Two-electron density-matrix bounds for acrylic acid (C₃H₄O₂), (8e, 8o)

The model geometry is planar Cs, with these bond lengths in Å: C1–C2 1.33; C2–C3 1.48; C3–O1 1.34; C3–O2 1.20; C1–H1 1.08; C1–H2 1.08; C2–H3 1.08; O1–H4 0.97. Angles: C3–C2–C1 121°, O1–C3–C2 112°, O2–C3–C2 126°, H3–C2–C1 123°, H1–C1–C2 120°, H2–C1–C2 122°, H4–O1–C3 110°. Dihedrals: O1–C3–C2–C1 180°, C3–C2–C1–H1 0°, H4–O1–C3–C2 180°. H is the Coulomb Hamiltonian of 8 electrons in the 8 natural orbitals of a ¹A′ CASSCF/cc-pVDZ solution, with 15 inner orbitals (14 a′, 1 a″) kept full. This finite model is defined by its integrals in double precision, and its lower bounds say nothing about the continuum.

Orbitals (Cs labels; main atomic weights):
1 (a′): σ(C1–C2); C1/C2 2p 75%, C2 2s 11%
2 (a′): σ(C3–O2); O2 2p 64%, C3 2p 24%
3 (a″): π(C3–O2); O2 2p 61%, C3 2p 29%
4 (a″): π(C1–C2); C2 2p 47%, C1 2p 45%
5 (a″): π*(C1–C2); C1 2p 49%, C2 2p 34%
6 (a″): π*(C2–C3, C3–O2); C3 2p 49%, O2 2p 21%
7 (a′): σ*(C3–O2); C3 2p 25%, C3 2s 24%, O2 2p 22%, non-valence 11%
8 (a′): σ*(C1–C2); C1 2p 25%, C2 2p 24%, C2 2s 24%

The determinant Φ with occupations |22220000⟩ lies at −265.6768 hartree. E is H's lowest singlet eigenvalue, in millihartree (mEh) from there, and −E will be called the correlation energy. How closely does each positivity condition bound E, and what does it forbid?

Energy bounds are rounded outwards (lower ones down, upper ones up). The gaps and percentages that follow come from the printed numbers, and are rounded down where marked ≥.

⟨H⟩ is linear in the one- and two-electron density matrices (the moments), so its minimum under conditions that every state obeys is a lower bound, here certified in interval arithmetic. The minimizing moments are called the optimum. With annihilators a, occupations n = a†a and their total N, ⟨B†B⟩ ≥ 0 for any linear combination B of monomials aa (D), a†a† (Q) or a†a (G). For aaa (T1) or a†aa (T2), the three-electron terms cancel in ⟨B†B + BB†⟩ ≥ 0. The moments are spin-invariant, and obey the sum rules ⟨X(N − 8)⟩ = ⟨XS_z⟩ = 0 for X = 1 or a†a. So the 8 electrons form 10 singlet and 18 triplet pairs, as do the 8 holes. The 580 distinct moments fill blocks of these sizes.
operators | A′ | A″
D, Q, spin 0 | 20 | 16
D, Q, spin 1 | 12 | 16
G, spin 0 | 32 | 32
G, spin 1 | 32 | 32
T1, spin 1/2 | 84 | 84
T1, spin 3/2 | 28 | 28
T2, spin 1/2 | 256 | 256
T2, spin 3/2 | 112 | 112

H couples Φ by V = 116 mEh to a function with occupations |22202000⟩ that lies Δ = 631 above it, so those two alone reach about Δ/2 − √(V² + Δ²/4) = −21. Full CI (900 ¹A′ functions) gives a state Ψ with the leading weights |22220000⟩ 0.924, |22202000⟩ 0.024, |22020200⟩ 0.0083, |21120110⟩ 0.0071, |12211001⟩ 0.0070, |22021100⟩ 0.0045 and occupations 1.984, 1.981, 1.954, 1.926, 0.077, 0.043, 0.020, 0.016. Ψ proves E ≤ −120.8770 and is numerically exact, so a lower bound's gap to that is its own slack. Among cheaper upper bounds, CISD (81 functions) gives −114.4, CISDT (289 functions) gives −114.8 and CISDTQ (611 functions) gives −120.749.

In the ladder, Pauli caps each spin orbital at one electron. An eigenvalue is the least value of a condition's mean square over B with coefficients of norm 1, and the last column has those below −10⁻⁵ of the next two conditions, at each optimum.
conditions | E ≥ | gap | gap over −E | seconds | eigenvalues
D | −6982 | 6861.123 | 5676% | 0.2 | Q −3.0, G −12
D+Pauli | −4946 | 4825.123 | 3992% | 0.2 | Q −1.0, G −6.0
DQ | −1281 | 1160.123 | 960% | 0.2 | G −3.0, T1 −0.50
DG | −128.00 | 7.123 | 5.9% | 0.4 | Q −0.014, T1 −0.013
DQG | −126.00 | 5.123 | 4.2% | 0.5 | T1 −0.0054, T2 −0.0083
DQG+T1 | −122.571 | 1.694 | 1.4% | 1.0 | T2 −0.0013
DQG+T2 | −121.0516 | 0.1746 | 0.14% | 7.0 | –
DQG+T1+T2 | −121.0507 | 0.1737 | 0.14% | 9.7 | –

D alone lets orbital 1 [σ(C1–C2)] hold 3.99 electrons, and Pauli closes 30% of the D gap.

The D+Pauli optimum violates Q, for example on orbital 1 [σ(C1–C2)]. For B = a†₁↑a†₁↓, B†B = (1−n₁↑)(1−n₁↓) = 1 − n₁↑ − n₁↓ + n₁↑n₁↓ has the mean 0.004 in Ψ, but −1.000 in that optimum. In all, Q closes 76% of the D+Pauli gap. Imposing this inequality alone gives E ≥ −4122, or 22% of the gain from Q.

The DQ optimum violates G, for example on orbitals 2 [σ(C3–O2)] and 4 [π(C1–C2)]. For B = a†₂↑a₄↓, B†B = (1−n₂↑)n₄↓ = n₄↓ − n₂↑n₄↓ has the mean 0.009 in Ψ, but −1.286 in that optimum. In all, G closes 99.6% of the DQ gap. Imposing this inequality alone gains next to nothing. All of G on these 2 orbitals gains next to nothing.

The DG optimum violates Q, for example on orbitals 2 [σ(C3–O2)], 3 [π(C3–O2)], 4 [π(C1–C2)] and 7 [σ*(C3–O2)]. Take B₁ = a†₇↑a†₇↓, B₂ = a†₃↑a†₄↓ and B₃ = a†₂↑a†₂↓.
rounded mean of | Ψ | DG
B₁†B₁ = (1−n₇↑)(1−n₇↓) = 1 − n₇↑ − n₇↓ + n₇↑n₇↓ | 0.9846 | 0.9851
B₂†B₂ = (1−n₃↑)(1−n₄↓) = 1 − n₃↑ − n₄↓ + n₃↑n₄↓ | 0.0036 | 0.0051
B₃†B₃ = (1−n₂↑)(1−n₂↓) = 1 − n₂↑ − n₂↓ + n₂↑n₂↓ | 0.0043 | 0.0046
B₁†B₂ = a₇↓a₇↑a†₃↑a†₄↓ = a†₃↑a†₄↓a₇↓a₇↑ | −0.0035 | −0.0106
B₁†B₃ = a₇↓a₇↑a†₂↑a†₂↓ = a†₂↑a†₂↓a₇↓a₇↑ | −0.0619 | −0.0705
B₂†B₃ = a₄↓a₃↑a†₂↑a†₂↓ = a†₂↑a†₂↓a₄↓a₃↑ | 0.0007 | −0.0041
For B = B₁ + 5B₂ + 9B₃, the last column gives ⟨B†B⟩ = 0.9851 + 25×0.0051 + 81×0.0046 − 10×0.0106 − 18×0.0705 − 90×0.0041 = −0.2588, against 0.3367 in Ψ. In all, Q closes 28% of the DG gap. Imposing this 3×3 block alone gives E ≥ −127.96, or 2.0% of the gain from Q. All of Q on these 4 orbitals gives E ≥ −127.94, or 3.0% of that gain.

The DQG optimum violates T1, for example on orbitals 3 [π(C3–O2)], 4 [π(C1–C2)] and 6 [π*(C2–C3, C3–O2)]. Take B₁ = a₆↑a₄↓a₄↑, B₂ = a₆↑a₄↓a₃↑ and B₃ = a₆↑a₃↓a₃↑ (braces are anticommutators).
rounded mean of | Ψ | DQG
{B₁†, B₁} = n₄↑n₄↓n₆↑ + (1−n₄↑)(1−n₄↓)(1−n₆↑) = 1 − n₄↑ − n₄↓ − n₆↑ + n₄↑n₄↓ + n₄↑n₆↑ + n₄↓n₆↑ | 0.0410 | 0.0417
{B₂†, B₂} = n₃↑n₄↓n₆↑ + (1−n₃↑)(1−n₄↓)(1−n₆↑) | 0.0047 | 0.0047
{B₃†, B₃} = n₃↑n₃↓n₆↑ + (1−n₃↑)(1−n₃↓)(1−n₆↑) | 0.0070 | 0.0035
{B₁†, B₂} = [n₄↓n₆↑ − (1−n₄↓)(1−n₆↑)]a†₄↑a₃↑ = −(1 − n₄↓ − n₆↑)a†₄↑a₃↑ | −0.0096 | −0.0057
{B₁†, B₃} = [n₆↑ + (1−n₆↑)]a†₄↑a†₄↓a₃↓a₃↑ = a†₄↑a†₄↓a₃↓a₃↑ | 0.0043 | 0.0080
{B₂†, B₃} = [n₃↑n₆↑ − (1−n₃↑)(1−n₆↑)]a†₄↓a₃↓ = −(1 − n₃↑ − n₆↑)a†₄↓a₃↓ | 0.0014 | 0.0043
For B = B₁ + 2B₂ − 2B₃, the last column gives ⟨B†B + BB†⟩ = 0.0417 + 4×0.0047 + 4×0.0035 − 4×0.0057 − 4×0.0080 − 8×0.0043 = −0.0147, against 0.0210 in Ψ. In all, T1 closes 67% of the DQG gap. Imposing this 3×3 block alone gives E ≥ −125.97, or 0.9% of the gain from T1. All of T1 on these 3 orbitals gives E ≥ −125.96, or 1.2% of that gain.

The DQG optimum violates T2, for example on orbitals 3 [π(C3–O2)], 4 [π(C1–C2)], 5 [π*(C1–C2)] and 6 [π*(C2–C3, C3–O2)]. Take B₁ = a†₅↓a₆↑a₄↑, B₂ = a†₆↓a₆↑a₃↑ and B₃ = a†₅↓a₆↑a₃↑.
rounded mean of | Ψ | DQG
{B₁†, B₁} = n₄↑(1−n₅↓)n₆↑ + (1−n₄↑)n₅↓(1−n₆↑) = n₅↓ − n₄↑n₅↓ + n₄↑n₆↑ − n₅↓n₆↑ | 0.0387 | 0.0403
{B₂†, B₂} = n₃↑n₆↑(1−n₆↓) + (1−n₃↑)(1−n₆↑)n₆↓ | 0.0075 | 0.0062
{B₃†, B₃} = n₃↑(1−n₅↓)n₆↑ + (1−n₃↑)n₅↓(1−n₆↑) | 0.0045 | 0.0015
{B₁†, B₂} = −[n₆↑ + (1−n₆↑)]a†₄↑a†₆↓a₅↓a₃↑ = −a†₄↑a†₆↓a₅↓a₃↑ | −0.0064 | −0.0147
{B₁†, B₃} = [(1−n₅↓)n₆↑ − n₅↓(1−n₆↑)]a†₄↑a₃↑ = −(n₅↓ − n₆↑)a†₄↑a₃↑ | −0.0082 | −0.0022
{B₂†, B₃} = −[n₃↑n₆↑ − (1−n₃↑)(1−n₆↑)]a†₅↓a₆↓ = (1 − n₃↑ − n₆↑)a†₅↓a₆↓ | −0.0012 | −0.0025
For B = B₁ + 2B₂ + 2B₃, the last column gives ⟨B†B + BB†⟩ = 0.0403 + 4×0.0062 + 4×0.0015 − 4×0.0147 − 4×0.0022 − 8×0.0025 = −0.0165, against 0.0187 in Ψ. In all, T2 closes 97% of the DQG gap. Imposing this 3×3 block alone gives E ≥ −125.97, or 0.6% of the gain from T2. All of T2 on these 4 orbitals gives E ≥ −125.58, or 8.5% of that gain.

T2 closes 90% of the DQG+T1 gap. Its eigenvalue −0.0013 at that optimum belongs to B = 0.44 n₆↑a₃↑ + 0.26 n₆↓a₃↑ − 0.25 n₅↑a₄↑ − 0.22 n₃↓a₃↑ − 0.20 a†₇↑a₆↑a₂↑ + …

The optima's moments, here and above, are uncertified. In this selection, n with no arrow counts both spins, and S is an orbital's spin.
rounded mean of | Ψ | DQG+T1+T2 | DQG+T1 | DQG | DQ
n₁ | 1.984 | 1.984 | 1.983 | 1.982 | 1.000
n₂ | 1.981 | 1.980 | 1.980 | 1.979 | 1.000
n₃ | 1.954 | 1.954 | 1.952 | 1.950 | 1.000
n₄ | 1.926 | 1.926 | 1.925 | 1.918 | 1.000
n₅ | 0.077 | 0.077 | 0.079 | 0.086 | 1.000
n₆ | 0.043 | 0.043 | 0.044 | 0.047 | 1.000
n₇ | 0.020 | 0.020 | 0.020 | 0.021 | 1.000
n₈ | 0.016 | 0.017 | 0.017 | 0.017 | 1.000
a†₅↑a†₅↓a₄↓a₄↑ | −0.155 | −0.156 | −0.156 | −0.171 | 0.000
a†₆↑a†₆↓a₃↓a₃↑ | −0.093 | −0.093 | −0.094 | −0.105 | 0.000
a†₇↑a†₇↓a₂↓a₂↑ | −0.062 | −0.063 | −0.063 | −0.064 | 0.000
S₅·S₆ | −0.008 | −0.008 | −0.008 | −0.006 | 0.000
S₂·S₇ | −0.007 | −0.007 | −0.007 | −0.007 | 0.000

So −121.0507 ≤ E ≤ −120.8770. CISD provably holds at least 114.4/126.00 ≥ 90.7% of the correlation energy by DQG, and 114.4/121.0507 ≥ 94.5% by DQG+T1+T2.